A spin glass with unequal bonds on the triangular lattice, repeating every 20 sites

The infinite triangular lattice consists of the integer points (x, y), with metric R² = x² + xy + y². Spins σ = ±1 have H = −Σ J σσ′, with bonds on the pairs at R² = 1. The couplings have periods (5,0) and (0,4). Counting x from 0 along each row, the rows y = 0 to 3 of a cell are abcde, fghij, klmno, pqrst. Two letters name a bond, which may cross into the next cell. Unless listed, J = 1.

Sample 1: J = −1 on bf, ch, di, fk, fo, no, pq, st; J = −2 on mn; J = 2 on ae, ap, bc, bg, bq, cs, dt, ei, ep, mq, ns, pt, rs; J = −3 on ij, kp, kt; J = 3 on ab, af, cr, de, dh, gh, gk, lm, nr, os.
Sample 2: J = −1 on ae, af, aj, aq, bq, cd, cg, ch, cr, dt, ei, fj, gl, ko, no, nr, os, rs, st; J = −2 on br, kl, mn; J = 2 on bf, dh, fo, gk, ij, lq, ot, pq; J = −3 on de, di, im, kt; J = 3 on ap, ej, jo, lm, lp, pt.
Sample 3: J = −1 on ch, dh, ds, et, fo, lp, mr; J = 2 on ae, aj, bg, di, gl, jn, ko; J = −3 on bq, ei, fk, im, nr; J = 3 on br, cd, cs, jo, kl, rs, st.
Sample 4: J = −1 on ae, bg, ej, et, fg, fo, gh, gl, im, lm; J = −2 on bq, lp, ns, rs; J = 2 on af, bf, cg, cs, ei, hi, hm, in, kt, lq, qr; J = −3 on br, de; J = 3 on aq, cd, di, ep, fk, hl, jn, ot, pt.

Bound each sample's ground-state energy per cell, E₀, over all configurations of the infinite lattice.

Per cell, E = −S + 2W, where S is the sum of the strengths |J|, and W is that sum over the broken (positive) terms. A loop with a negative product of J is frustrated: it must break a bond. If such loops are weighted so that those through each term add to at most its strength, their total weight is at most W. Those tried here repeat no letter, and loops must close in the infinite lattice.

Sample 1 has S = 100. Its shortest candidates have 3 terms (abf, apq, bfg, cdh, cgh, dei, dhi, dst, eij, fgk, fjo, ijn, imn, jno, klp, kot, lpq, mnr, nos, ost), and the best weights give W ≥ 13. Breaking aq, bf, ch, di, ds, ej, fj, fk, in, lp, mr, no, ot in every cell would pay for these, but gives afoj no break. Allowing up to 4, 5, 6, 7 terms (46, 100, 254, 676 candidates) gives 15, 16, 33/2, 17.
The certificate puts weight 1 on abf, cdh, dst, dhi, eij, fgk, fjo, ijn, kot, mnr, nos, abqp, aeij, gkpl, mnrq, apkghmq, abqlkte. So E₀ ≥ −100 + 2·17 = −66.
Setting σ = +1 only on k breaks bf, ch, di, fo, gk, ij, kl, ko, mn, no, pq, st, so W = 17 and E₀ = −66. The shortest loops proved 76% of W. A ground state can break terms with spare strength only at zero density, and here these are af, bc, bg, br, cg, cr, cs, de, dh, dt, ep, gh, hl, im, kp, kt, lm, nr, ns, os, pt, rs.

Sample 2 has S = 91. Its shortest candidates have 3 terms (abf, aep, afj, apq, bcg, cds, dei, dhi, eij, fjo, fko, ghl, him, jno, klp, kpt), and the best weights give W ≥ 12. Breaking ae, af, aq, bc, cd, ei, fj, fk, gh, hi, jn, kp in every cell would pay for these, but gives ajep no break. Allowing up to 4, 5 terms (46, 104 candidates) gives 29/2, 15.
The certificate puts weight 1 on apq, abf, aep, bcg, dei, fko, fjo, ghl, him, jno, klp, cdsr, ajetp, chdts, ijosn. So E₀ ≥ −91 + 2·15 = −61.
Setting σ = +1 only on d, h, l, m, p, q, r, s, and reversing all spins with each step of (5,0), breaks af, ap, cg, cs, ei, fo, gh, hi, kp, no, ns, rs, so W = 15 and E₀ = −61. The shortest loops proved 80% of W. Strength is spare on bf, bq, br, de, dh, di, ej, fg, gk, ij, im, kl, kt, lm, lp, lq, mn, mq, mr, nr, ot, pq, pt, qr.

Sample 3 has S = 91. Its shortest candidates have 3 terms (abq, bqr, cds, cgh, dei, det, dhi, dst, eij, ept, fgk, fjo, him, imn, klp, lpq, mqr, nrs), and the best weights give W ≥ 13. Breaking ab, cg, de, ds, ej, et, fg, fj, hi, in, lp, ns, qr in every cell would pay for these, but gives afbq no break. Allowing up to 4, 5 terms (50, 118 candidates) gives 33/2, 19.
The certificate puts weight 1 on abq, cds, dei, eij, him, imn, lpq, mqr, nrs, afoj, bfkg, bchg, fglk, fjok, aetkp, cdhlg, diept, jnrso, notsr. So E₀ ≥ −91 + 2·19 = −53.
Setting σ = −1 only on b, c, d, f, g, i, r, s, t breaks ab, af, de, ds, fj, gh, gk, gl, hi, ij, in, kt, lp, ns, os, ot, pt, qr, so W = 19 and E₀ = −53. The shortest loops proved 68% of W. Strength is spare on ae, aj, bq, br, cd, cr, cs, im, jn, kl, ko, lm, st.

Sample 4 has S = 97. Its shortest candidates have 3 terms (abq, aep, bcg, bcr, cgh, crs, dei, eij, ept, fgk, fjo, fko, gkl, him, hlm, imn, klp, lmq, lpq, nos), and the best weights give W ≥ 15. Breaking ab, ae, bg, ch, cr, ei, et, fo, gk, im, kp, lm, no, pq in every cell would pay for these, but gives afbq no break. Allowing up to 4 terms (52 candidates) gives 19.
The certificate puts weight 2 on afbq; 1 on aep, bcg, crs, cgh, dei, ept, eij, fko, fgk, him, klp, lpq, lmq, abrq, dept, jnso, nots. So E₀ ≥ −97 + 2·19 = −59.
Setting σ = +1 only on e, g, s, and reversing all spins with each step of (0,4), breaks ap, aq, cg, cr, dt, ei, et, fo, gk, im, lm, lp, os, st, so W = 19 and E₀ = −59. The shortest loops proved 79% of W. Strength is spare on aj, br, cd, cs, de, dh, di, ds, fj, fk, gl, hi, hl, hm, in, jn, kt, mn, mr, nr, ot, pt, qr, rs.

All this took 0.4 s, with the cell's loops already listed.